Closing an energy window from both sides: 9 electrons in 8 orbitals of the phenoxy radical with its C6–H11 bond stretched to 1.55 Å

The phenoxy radical (C₆H₅O, SMILES [O]c1ccccc1, with its heavy atoms numbered from the left), with its C6–H11 bond stretched from 1.08 to 1.55 Å. Bond lengths in Å: O–C2 1.24; C2–C3 1.45; C3–C4 1.37; C4–C5 1.40. We keep 9 electrons in 8 delocalized ROHF/6-31G orbitals of the doublet, named by their main parts, and freeze the other 40. Filled in the mean field: 1 = σ(O–C2), 2 = σ(C6–H11), 3 = π(O–C2) + π(C3–C4–C5), 4 = π(O–C2) − π(C3–C4–C5). Half filled: 5 = p(O). Empty: 6 = π*(C2–C3–C4), 7 = σ*(C6–H11), 8 = σ*(O–C2).

H = Σ h_pq E_pq + ½ Σ (pq|rs)(E_pq E_rs − δ_qr E_ps), where E_pq = a_p†a_q + b_p†b_q, and a and b annihilate up and down electrons. Our bounds are for this finite model, defined by these rounded integrals, with h_pq = h_qp, (pq|rs) = (qp|rs) = (rs|pq) and all others zero. Repulsion integrals under 12 were replaced by their mean field. All energies are in millihartree.
h11 = −4202, h22 = −2172, h33 = −2838, h44 = −2259, h55 = −2754, h66 = −2144, h77 = −1756, h88 = −2621, h18 = −127, h27 = −180, h34 = −220, h35 = −256, h36 = −57, h45 = −208, h46 = −123, h56 = 127, h78 = 11
(11|11) = 894, (11|22) = 137, (11|33) = 443, (11|44) = 232, (11|55) = 523, (11|66) = 312, (11|77) = 141, (11|88) = 761, (22|22) = 554, (22|33) = 151, (22|44) = 180, (22|55) = 150, (22|66) = 162, (22|77) = 547, (22|88) = 144, (33|33) = 384, (33|44) = 264, (33|55) = 350, (33|66) = 351, (33|77) = 156, (33|88) = 435, (44|44) = 341, (44|55) = 232, (44|66) = 322, (44|77) = 185, (44|88) = 237, (55|55) = 474, (55|66) = 273, (55|77) = 154, (55|88) = 480, (66|66) = 425, (66|77) = 168, (66|88) = 324, (77|77) = 580, (77|88) = 148, (88|88) = 711
(13|13) = 35, (15|15) = 38, (18|18) = 179, (27|27) = 164, (34|34) = 55, (35|35) = 89, (36|36) = 62, (38|38) = 20, (45|45) = 43, (46|46) = 59, (56|56) = 40, (58|58) = 22, (68|68) = 13
(11|18) = 96, (11|27) = 20, (11|34) = 105, (11|35) = 128, (11|36) = 33, (11|45) = 91, (11|46) = 41, (11|56) = −79, (11|78) = −18, (22|35) = −18, (22|45) = −30, (22|78) = 13, (33|18) = −17, (33|27) = 25, (33|34) = 30, (33|45) = 38, (33|46) = 44, (44|18) = −13, (44|27) = 33, (44|34) = −43, (44|35) = −23, (44|45) = −17, (44|46) = −36, (44|56) = 22, (55|18) = 103, (55|27) = 24, (55|34) = 62, (55|35) = 111, (55|36) = −13, (55|45) = 74, (55|46) = 16, (55|56) = −61, (66|18) = −37, (66|27) = 30, (66|34) = −39, (66|35) = −44, (66|36) = −29, (66|45) = 21, (66|46) = 28, (66|56) = 44, (77|18) = −12, (77|35) = −19, (77|36) = 12, (77|45) = −30, (77|78) = 14, (88|18) = 46, (88|27) = 23, (88|34) = 93, (88|35) = 91, (88|36) = 40, (88|45) = 73, (88|46) = 46, (88|56) = −70, (88|78) = −15
(13|14) = 17, (13|15) = 29, (13|58) = 19, (13|68) = −18, (14|15) = 15, (15|58) = 26, (16|38) = −12, (18|35) = 79, (18|36) = −37, (18|45) = 39, (18|46) = −22, (18|56) = −28, (34|35) = 34, (34|36) = 27, (34|46) = 18, (34|56) = −39, (35|45) = 39, (35|46) = −18, (35|56) = −45, (36|45) = −22, (36|46) = −18, (36|56) = −26, (45|46) = 13

We want a narrow window on the energy E of the lowest doublet. Is the lower bound or the trial state more at fault? The variational 2-RDM (two-electron reduced density matrix) lower bound, or bootstrap, is a semidefinite program. Its unknowns are the one- and two-body moments (expectation values), and it minimizes ⟨H⟩ under conditions that the true state meets. The moments that it finds, the minimizer, need not be those of any state. They can be taken real, and averaged over spin rotations and the changes of orbitals' signs that leave H unchanged. For an open shell, averaging over rotations makes the program smaller but the bound weaker. We start with the sum rules ⟨N⟩ = 9, ⟨E_pq N⟩ = 9⟨E_pq⟩ and ⟨S²⟩ = ¾, and with ⟨O†O⟩ ≥ 0 for every O that removes two electrons (the P condition), adds two (Q) or moves one (G). At each step we try further conditions, going on to larger ones, up to a limit, if none gains much. We shortlist them by their results, and from that list keep the cheapest that gains at least nine tenths as much as the best. We then try some larger trial states, and take the smallest that would gain more than that condition did. As if full CI were out of reach, we allow at most 1999 coefficients.

For orbital 1, say, α1 = a1†a1, β1 = b1†b1, α1′ = 1 − α1, n1 = E11, m1 = 2 − n1, S1 is its spin, and s1 and d1 project on single and double occupation. A configuration lists the number of electrons in each orbital. The upper bound comes from a cheap configuration-interaction (CI) trial state, here CI in the configurations 22221000, 20221020, 02221002, 12122001, 22121100, 22201200, 22021200 and 12121101, at −15791.677. Its main configurations, with their weights rounded down, are 22221000 95.4%, 20221020 2.6%, 22121100 0.72%, 02221002 0.31%, 22201200 0.27%, 12122001 0.26%. We start from the minimizer's likeliest configuration, and add others, now and later, in order of their gains in perturbation theory. Numbers are computed in floating point unless they are called proved. Proved bounds are rounded outwards. Unproved energies and gains can be off by 1 in their last digit, as we round them so that they add up. Working uses the printed numbers, an expectation value given without working uses the unrounded moments, and a 0 may be a small number rounded.

Step 1. P, Q and G give −15812.608, which leaves a gap of 20.931. We show a few of the moments, rounded, in units of 10⁻⁴. We mostly pick ones that differ a lot from the trial state's, or that a test below depends on.
moment | meaning | trial state | minimizer
d7 | σ*(C6–H11) doubly occupied | 268 | 305
n6 | electrons in π*(C2–C3–C4) | 189 | 449
s5 | p(O) singly occupied | 9973 | 9752
S2·S5 | spin correlation of σ(C6–H11) and p(O) | 0 | 122
S5·S7 | spin correlation of p(O) and σ*(C6–H11) | 0 | 140
E63 | an electron from orbital 3 to π*(C2–C3–C4) | −26 | −22
E81 | an electron from σ(O–C2) to σ*(O–C2) | −1 | −118
Against the trial state, the minimizer changes the terms of H that move no electrons by +33.37. Among the others, it saves most on moving an electron from orbital 3 to π*(C2–C3–C4) (−8.10), then an electron from σ(O–C2) to σ*(O–C2) (−5.60), then an electron from orbital 3 to p(O) (−4.62).

Erdahl's T1 condition is ⟨O†O + OO†⟩ ≥ 0 for any sum O of products of three annihilators. The three-body terms cancel. T2 is like T1, but for products of a creator followed by two annihilators. The negative eigenvalues of the whole T1 matrix, over spin orbitals, add up to −2822 in those units, with most weight on products of the orbitals 257 (12%), 456 (9%), 356 (9%) and 238 (4%). Those of T2 add up to −11990, led by 6†56 (5%), 6†36 (4%), 7†57 (3%) and 5†27 (3%).

To find the numbered tests, we scan thousands of simple inequalities at the minimizer, and pick a few that it breaks, favouring short ones with a large estimated gain.

(1) X = β2′ + β5 + α7 − α2′ − β7 takes integer values, so X(X − 1) ≥ 0.
⟨½X(X − 1)⟩ = ⟨α2′ + β7 − α2′β2′ − α2′β5 + β2′β5 − α2′α7 + β2′α7 + α2′β7 − β2′β7 + β5α7 − β5β7 − α7β7⟩ = 307 + 311 − 305 − 187 + 105 − 304 + 304 + 304 − 304 + 104 − 197 − 305 = −167, which is impossible. The trial state gives 0.

(2) The spin of p(O) can couple to σ*(C6–H11) only while that holds one electron, and S5·S7 is −¾ in a singlet and ¼ in a triplet. So S5·S7 ≤ ¼ s7.
⟨¼ s7 − S5·S7⟩ = ¼(13) − 140 ≈ −137, which is impossible. The trial state gives 0.

Braces limit O to some orbitals. Three sets in braces give the orbitals for each of O's three factors. Doublet or quartet limits O to that spin. We can ask that a few orbitals have a positive reduced density matrix, with only the electron numbers and spins that the other orbitals can complete. Its higher moments are new unknowns, shared with any other condition on those orbitals.
A condition's cost is its number of Lagrange multipliers: one for an equation or inequality, and r(r + 1)/2 for each spin block with r rows, which makes 6304 for P, Q and G. Its least eigenvalue is that of its matrix at the current minimizer, in the moments' units, with a row for each distinct product of operators. Its gain is the rise in the bound when we add it and solve again. A density matrix has a row for each allowed state. Higher moments are chosen to make the least eigenvalue as large as possible, even where kept conditions share them.
To search for good orbitals for a type of condition, we estimate the gains of many choices, solve with up to three of the most promising, and list the best. Other candidates may just take the orbitals of a numbered test. In all we solve with 9 conditions, and list 7.
condition | cost | least eigenvalue | gain
(1) alone | 1 | – | 0.979
(2) for every choice of orbitals | 56 | – | 1.532
density matrix of {2,5,7} | 105 | −17 | 1.204
density matrix of {3,5,6} | 105 | −7.4 | 2.428
T1 on {3,4,5,6} | 220 | −58 | 3.045
T1 on {5,6}{3,6,7}{2,3,4,5} | 808 | −169 | 2.530
quartet T2 on {1,3,4,5,6} | 1275 | −123 | 3.101
We keep T1 on {3,4,5,6}, and the gap falls to 17.886.

We can also lower the upper bound. The trial state has 14 coefficients, one for each spin-adapted configuration, and we try some with more.
trial state | coefficients | fall in energy
the same CI with 12212001, 22111200, 22112100 and 12221001 added | 22 | 4.237
CISD (up to two electrons moved from 22221000) | 278 | 8.365
CI with at most one singly occupied orbital | 280 | −9.350
CISDT (up to three electrons moved from 22221000) | 984 | 9.586
We move to the same CI with 12212001, 22111200, 22112100 and 12221001 added, at −15795.914, and the gap falls to 13.649.

Step 2.
moment | meaning | trial state | minimizer
d8 | σ*(O–C2) doubly occupied | 31 | 60
n6 | electrons in π*(C2–C3–C4) | 229 | 433
S5·S7 | spin correlation of p(O) and σ*(C6–H11) | 0 | 102
S6·S7 | spin correlation of π*(C2–C3–C4) and σ*(C6–H11) | 0 | 6
E63 | an electron from orbital 3 to π*(C2–C3–C4) | 10 | −38

The negative eigenvalues of T1 add up to −1410, led by 257 (17%), 158 (6%), 128 (6%) and 138 (5%). Those of T2 add up to −7245, led by 7†57 (4%), 6†56 (3%), 5†27 (3%) and 7†28 (2%).

(3) While σ*(C6–H11) holds one electron, the other orbitals have spin 0 or 1, to make ½ in all. Then S7·S = ½(S² + S7² − (S − S7)²) is ¾ or −¼. So S7·S ≤ ¾ s7.
⟨S7·S⟩ = ⟨¾ s7 + S1·S7 + S2·S7 + S3·S7 + S4·S7 + S5·S7 + S6·S7 + S7·S8⟩ = ¾(5) + 1 + 0 + (−3) + (−1) + 102 + 6 + (−1) ≈ 108
⟨¾ s7 − S7·S⟩ = ¾(5) − 108 ≈ −104, which is impossible. The trial state gives 0.

(4) This tests the amplitude for moving two electrons from σ(O–C2) and π*(C2–C3–C4) to orbital 3 and σ*(O–C2) with the T2 operators u = b8†a1a8 and v = b6†a3a8, writing (u,v) for ⟨u†v + vu†⟩.
(u,u) = ⟨α1α8β8′ + α1′α8′β8⟩ = ⟨α8 − α1′α8 + α1′β8 − α8β8⟩ = 82 − 75 + 50 − 60 = −3, which is already impossible
(v,v) = ⟨α3β6′α8 + α3′β6α8′⟩ = ⟨α8 + α3′β6 − α3′α8 − β6α8⟩ = 82 + 116 − 38 − 32 = 128
(u,v) = ⟨−a3†b8†b6a1⟩ = −46
For O = 4u + v, (O,O) = 16(−3) + 128 + 8(−46) = −288, which is impossible. The trial state gives 64. Mixing in 288/352 ≈ 82% of the trial state would repair it, so alone it can close at most that much of the gap.

T2′ extends T2 by letting each of its two squares add its own single annihilators, on any of the same orbitals, to O.
We solve with 12 conditions, and list 9.
condition | cost | least eigenvalue | gain
(3) alone | 1 | – | 0.087
(4) alone | 1 | – | 0.725
(4) with any coefficients | 3 | −19 | 0.725
(3) for every choice of orbitals | 8 | – | 1.045
T2′ on {1,8} | 81 | −4.6 | 0.068
density matrix of {1,5,8} | 105 | −1.7 | 1.370
quartet T2 on {1,4,6,8}†{1,5,6,8}{3,5,6,8} | 820 | −27 | 1.514
T1 on {1,3,5,6,8} | 875 | −25 | 1.769
quartet T2 on {1,3,4,5,6} | 1275 | −54 | 1.108
We keep T1 on {1,3,5,6,8}, and the gap falls to 11.880.

trial state | coefficients | fall in energy
the same CI with 22120200 and 12211101 added | 28 | 1.382
the same CI with 22120200, 12211101, 22220100 and 22122000 added | 30 | 2.988
CISD (up to two electrons moved from 22221000) | 278 | 4.128
CISDTQ (up to four electrons moved from 22221000) | 1835 | 7.010
We move to the same CI with 22120200, 12211101, 22220100 and 22122000 added, at −15798.902, and the gap falls to 8.892.

Step 3.
moment | meaning | trial state | minimizer
m3n6 | holes in orbital 3 times electrons in π*(C2–C3–C4) | 289 | 427
m4n6 | holes in orbital 4 times electrons in π*(C2–C3–C4) | 147 | 317
n6n7 | electrons in π*(C2–C3–C4) times electrons in σ*(C6–H11) | 0 | 240
S5·S7 | spin correlation of p(O) and σ*(C6–H11) | 0 | 84
E72² | a pair from σ(C6–H11) to σ*(C6–H11) | −3131 | −3388
Against the trial state, the minimizer changes the terms of H that move no electrons by +18.08. Among the others, it saves most on moving a pair from σ(C6–H11) to σ*(C6–H11) (−4.21), then a pair from orbital 4 to π*(C2–C3–C4) (−3.17), then an electron from orbital 3 to π*(C2–C3–C4) (−3.07).

The negative eigenvalues of T1 add up to −1083, led by 257 (20%), 468 (6%), 178 (6%) and 247 (6%). Those of T2 add up to −6492, led by 7†57 (4%), 6†56 (3%), 5†27 (3%) and 2†25 (3%).

(5) X = α5 + α6 − α3′ − α4′ takes integer values, so X(X − 1) ≥ 0.
⟨½X(X − 1)⟩ = ⟨α3′ + α4′ + α3′α4′ − α3′α5 − α3′α6 − α4′α5 − α4′α6 + α5α6⟩ = 171 + 91 + 17 − 140 − 104 − 73 − 81 + 84 = −35, which is impossible. The trial state gives 0.7.

(6) Let T = S2 + S7, the spin of σ(C6–H11) and σ*(C6–H11), and R = S − T. They must couple to spin ½, so T·S = ½(S² + T² − R²) is 0 if T² = 0, and otherwise has these ranges: T² = ¾, −¼ to ¾; T² = 2, −½ to 1. So T² − T·S ≥ 0.
⟨T·R⟩ = ⟨S1·S2 + S2·S3 + S2·S4 + S2·S5 + S2·S6 + S2·S8 + S1·S7 + S3·S7 + S4·S7 + S5·S7 + S6·S7 + S7·S8⟩ = −3 + 1 + 1 + 60 + (−1) + 2 + 4 + (−2) + (−2) + 84 + 5 + (−5) = 144
With T·S = T² + T·R, ⟨T² − T·S⟩ = ⟨−T·R⟩ = −144, which is impossible. The trial state gives 0.

We solve with 13 conditions, and list 9.
condition | cost | least eigenvalue | gain
(5) alone | 1 | – | 0.705
(6) alone | 1 | – | 0.986
(6) for every choice of orbitals | 28 | – | 1.138
density matrix of {3,5,6} | 105 | −2.8 | 0.672
quartet T2 on {3,4,5,6} | 300 | −45 | 0.882
T1 on {2,4}{5,7}{3,4,6,7,8} | 802 | −98 | 0.829
quartet T2 on {1,4,6,8}†{1,5,6,8}{3,5,6,8} | 820 | −21 | 0.628
T1 on {2,4,5,7,8} | 875 | −98 | 0.564
density matrix of {3,4,5,6} | 944 | −0.90 | 2.301
We keep the density matrix of {3,4,5,6}, and the gap falls to 6.591.

trial state | coefficients | fall in energy
the same CI with 20121120, 12220101, 00221022 and 10122021 added | 37 | 1.425
multireference CISD (up to two electrons moved from 22221000 or 20221020) | 470 | 3.231
multireference CISD (up to two electrons moved from 22221000, 20221020 or 22121100) | 736 | 3.698
CISDT (up to three electrons moved from 22221000) | 984 | 2.361
We move to multireference CISD (up to two electrons moved from 22221000 or 20221020), at −15802.133, and the gap falls to 3.360.

Step 4.
moment | meaning | trial state | minimizer
n7n8 | electrons in σ*(C6–H11) times electrons in σ*(O–C2) | 7 | 138
S2·S5 | spin correlation of σ(C6–H11) and p(O) | 0 | 37
E81 | an electron from σ(O–C2) to σ*(O–C2) | −110 | −113
E81² | a pair from σ(O–C2) to σ*(O–C2) | −1091 | −1161
E54m2 | an electron from orbital 4 to p(O), times holes in σ(C6–H11) | 4 | −44

The negative eigenvalues of T1 add up to −697, led by 257 (13%), 247 (9%), 267 (6%) and 158 (6%). Those of T2 add up to −3744, led by 8†27 (3%), 2†25 (3%), 5†27 (3%) and 7†27 (2%).

(7) This tests the amplitude for moving an electron from orbital 4 to p(O) with the T1 operators u = a2b5a7 and v = a2b4a7.
(u,u) = ⟨α2β5α7 + α2′β5′α7′⟩ = ⟨α2′ − α2′β5 − α2′α7 + β5α7⟩ = 294 − 161 − 292 + 144 = −15, which is already impossible
(v,v) = ⟨α2β4α7 + α2′β4′α7′⟩ = ⟨α7 + α2′β4′ − α2′α7 − β4′α7⟩ = 293 + 15 − 292 − 15 = 1
(u,v) = ⟨−b5†b4α2′ + b5†b4α7⟩ = −(−11) + (−7) = 4
For O = 2u − v, (O,O) = 4(−15) + 1 − 4(4) = −75, which is impossible. The trial state gives 0.

We solve with 18 conditions, and list 9. From a long list like this one we also drop some at random, but never the best of all.
condition | cost | least eigenvalue | gain
(7) with any coefficients | 3 | −16 | 0.073
(6) for every choice of orbitals | 28 | – | 0.170
density matrix of {1,5,8} | 105 | −0.47 | 0.326
density matrix of {2,4,5,7} | 944 | −1.2 | 0.128
quartet T2 on {1,3,5,6,8} | 1275 | −8.8 | 0.409
density matrices of {1,3,5,8} and {1,5,6,8} | 1888 | −0.17 | 0.858
quartet T2 on {1,3,4,5,6,8} | 4095 | −16 | 0.708
T2 on {1,3,4,5,7,8}†{1,8}{1,3,5,6,8} | 5559 | −17 | 0.572
T1 on {1,3,4,5,6,7,8} | 6958 | −27 | 0.808
We keep the density matrices of {1,3,5,8} and {1,5,6,8}, and the gap falls to 2.502.

trial state | coefficients | fall in energy
the same CI with 02121102, 12022101 and 02021202 added | 475 | 0.420
the same CI with 02121102, 12022101, 02021202, 12102201, 02201202, 12012201, 02112102 and 12111201 added | 487 | 0.645
multireference CISD (up to two electrons moved from 22221000, 20221020 or 22121100) | 736 | 0.467
CI with at most three singly occupied orbitals | 1400 | −1.869
The condition gained more, so the trial state stays.

We stop here, at our limit of four steps.

These four additions cost 3927. Leaving out each addition in turn would lose 0.000, 0.418, 2.210 and 0.858. So T1 on {3,4,5,6} could now be dropped. For comparison, with the last trial state, P, Q and G would leave 3.654 with all of T1 at a cost of 15792, or 1.040 with all of T2′ at a cost of 164856.

For the member of the multiplet with Sz = S, which S₊ annihilates, instead of the average over rotations, P, Q and G alone would cost 18200 and leave an energy gap of 4.082.

For the conditions that we kept, the Lagrange multipliers write H as a constant plus terms with nonnegative expectation values (a sum-of-squares certificate, too long to print). Rounding them and the trial state, checking in exact arithmetic and rounding the result outwards proves −15804.636 ≤ E ≤ −15802.133.
Evaluating the certificate in the trial state shows where the remaining gap is, rounded so as to add up: 0.020 in P, 0.161 in Q, 1.565 in G, 0.158 in T1 on {1,3,5,6,8}, 0.405 in the density matrix of {3,4,5,6} and 0.193 in the density matrices of {1,3,5,8} and {1,5,6,8}. The other condition has under 0.001. Full CI, which is affordable here, gives −15802.960, so 0.827 of the gap is the trial state's own error.